The best shape of cluster for the periodic Anderson model on the strained honeycomb lattice at n = 5/3

Spin-½ electrons move on an infinite two-dimensional lattice with sites A and B in each cell. Each site i also has a second orbital, labelled i′. Each cell's bonds, with the far end's cell offset in brackets, are of two types:
  α (zigzag chains): B–A(1,0), B–A(0,1), with t = 1
  β (between chains): A–B, with t = 0.7
Each site has three bonds.

  H = −Σ_bonds t T_ij + Σ_sites [U₂ d_i′ − v T_ii′],

with T_ij = Σ_σ (c†_iσ c_jσ + h.c.), n_i = n_i↑ + n_i↓ and d_i = n_i↑ n_i↓. Here U₂ = 2 and v = 0.5. There are n = 5/3 electrons per site, or 10/3 per cell, and e is the ground-state energy per site.

Which of these clusters of four sites gives the highest lower bound on e? Sites are named by position, so B10 is site B of cell (1,0).
  (a) A00 B00 A01 B01
  (b) A01 B01 B10 A11
  (c) B00 A01 B01 A11
  (d) A00 B00 A01 A10

Bounds are rounded outwards (lower ones down, upper ones up). Gaps come from the printed numbers.

Averaging a ground state over the lattice's symmetries keeps its energy and gives equivalent terms equal means. All sites are equivalent. So if a cluster operator h has the same total coefficient, for each type of term, as one cell of H − μ Σ (n_i + n_i′), then 2e − (10/3)μ = ⟨h⟩, which is at least the lowest level λ of h over all sectors of particle number and Sᶻ. Each bound has its own best μ, and a cluster's means refer to a mixture of the lowest states of h with the right density. A cell has two α bonds and one β bond, so with the sites numbered as listed, equal weights are:
cluster | bonds | shape | weight of a bond (α, β) | of a site
(a) | α 23, β 12 34 | path | 2, 1/2 | 1/2
(b) | α 24 34, β 12 | path | 1, 1 | 1/2
(c) | α 12 34, β 23 | path | 1, 1 | 1/2
(d) | α 23 24, β 12 | star | 1, 1 | 1/2

Upper bounds come from trial states. Uncorrelated sites, filled at random so as to minimize just the on-site terms, have energy about −0.7013. A Hartree–Fock state in a tripled cell (local spins up to 0.34 per orbital, hardly any net spin, orbital occupations that differ by up to 0.21 on equivalent sites) gives e ≤ −1.6480. Separate strips holding 5/6 of the bonds, in matrix-product states of bond dimension 120, give e ≤ −1.5982. A gap is the distance from a lower bound to −1.6480, relative to the energy −0.7013 + 1.6480 = 0.9467 gained over the uncorrelated sites.

Each bound is at its best μ. N lists the particle numbers in one optimal mixture, with uncertified probabilities.
cluster | equal weights | optimized weights | gap | N | seconds
(a) | −2.5062 | −2.2818 | 67% | 6 (0.33), 7 (0.67) | 12
(b) | −2.1736 | −2.0918 | 47% | 6 (0.33), 7 (0.67) | 30
(c) | −2.2766 | −2.2700 | 66% | 6 (0.33), 7 (0.67) | 10
(d) | −2.0489 | −1.8075 | 17% | 3 (0.009), 4 (0.126), 5 (0.067), 6 (0.068), 7 (0.532), 8 (0.147), 9 (0.028), 10 (0.005), 11 (0.016), others (0.002) | 33

Cluster (d) is best either way. Reweighting helps (d) most, by 0.2414.

The weights of (a), at μ = 0.09, round to
  h = −0.01(T_11′ + T_44′)/2 − 0.99(T_22′ + T_33′)/2 − 2 T_23 − 0.7(T_12 + T_34)/2 + 0.03(d_1′ + d_4′)/2 + 3.97(d_2′ + d_3′)/2 − 0.01(n_1 + n_4)/2 − 0.17(n_2 + n_3)/2 − 0.18(n_2′ + n_3′)/2.
With 0, 1, 2, … electrons the lowest levels are about 0.00, −2.25, −4.50, −4.72, −4.858, −4.862, −4.865, −4.864, −4.862, −4.845, −4.829, −4.80, −4.67, −3.29, −1.50, 0.85, 3.28. The proved minimum gives e ≥ [−4.8649 + 0.09 × 10/3]/2 ≥ −2.2825. A separate certificate, not shown, has less rounded coefficients, and its own minimum over all particle numbers gives −2.2818.

The weights of (b), at μ = 0.09, round to
  h = −0.05 T_11′ − 0.46 T_22′ − 0.05 T_33′ − 0.44 T_44′ − 1.34 T_24 − 0.66 T_34 − 0.7 T_12 + 0.24 d_1′ + 1.8 d_2′ + 0.23 d_3′ + 1.73 d_4′ − 0.03 n_1 − 0.06 n_2 − 0.03 n_3 − 0.06 n_4 − 0.01 n_1′ − 0.08 n_2′ − 0.01 n_3′ − 0.08 n_4′.
The levels are about 0.00, −1.78, −3.56, −3.99, −4.41, −4.447, −4.484, −4.484, −4.473, −4.29, −4.07, −3.81, −3.45, −2.29, −0.74, 1.22, 3.28. The proved minimum gives e ≥ [−4.4841 + 0.09 × 10/3]/2 ≥ −2.0921. A separate certificate with less rounded coefficients gives −2.0918.

For (d), at μ = 0.11, h is the sum over rows of the coefficient times the average of the operators.
operators | equal share | mean at equal shares (uncertified) | optimized coefficient, rounded
T_ii′, total −1:
  T_11′ | 1/4 | 1.48 | 0
  T_22′ | 1/4 | 0.32 | −1
  T_33′, T_44′ | 1/2 | 1.24 | 0
d_i′, total 4:
  d_1′ | 1/4 | 0.02 | 0
  d_2′ | 1/4 | 0.003 | 4
  d_3′, d_4′ | 1/2 | 0.01 | 0
n_i, total −0.22:
  n_1 | 1/4 | 1.24 | 0
  n_2 | 1/4 | 0.98 | −0.22
  n_3, n_4 | 1/2 | 1.14 | 0
n_i′, total −0.22:
  n_1′ | 1/4 | 0.55 | 0
  n_2′ | 1/4 | 0.62 | −0.22
  n_3′, n_4′ | 1/2 | 0.50 | 0
The terms that leave no choice add −2(T_23 + T_24)/2 − 0.7 T_12.
The levels are about 0.00, −2.01, −3.981, −3.982, −3.982, −3.982, −3.982, −3.982, −3.982, −3.982, −3.982, −3.982, −3.982, −3.982, −2.95, −0.93, 3.12. The proved minimum gives e ≥ [−3.9817 + 0.11 × 10/3]/2 ≥ −1.8076. Keeping more decimals of the minimum gives −1.8075. Equal weights let ⟨T_11′⟩ exceed ⟨T_22′⟩ by 1.16, and the optimum brings both to about 0.88.

The gap 0.1595 of (d) splits among the terms of H by the difference of their uncertified means:
term | coefficient per site | mean in the bound | in the best trial state | part of the gap
T_ii′ | −0.5 | 0.883 | 0.795 | 0.044
T_ij on α bonds | −1 | 1.116 | 1.037 | 0.079
T_ij on β bonds | −0.35 | 0.781 | 0.705 | 0.027
d_i′ | 2 | 0.012 | 0.017 | 0.010

Two shapes can share H, each adding its own λ. Pairing (d) with (b) gains nothing at this precision. No other pair was tried.

Result: −1.8075 ≤ e ≤ −1.6480, a gap of 17%. The lower bound comes from cluster (d), as worked above.

With U₂ tripled, the optimized bounds become (a) −2.2691, (b) −2.0763, (c) −2.2565 and (d) −1.7873, so the lead is unchanged.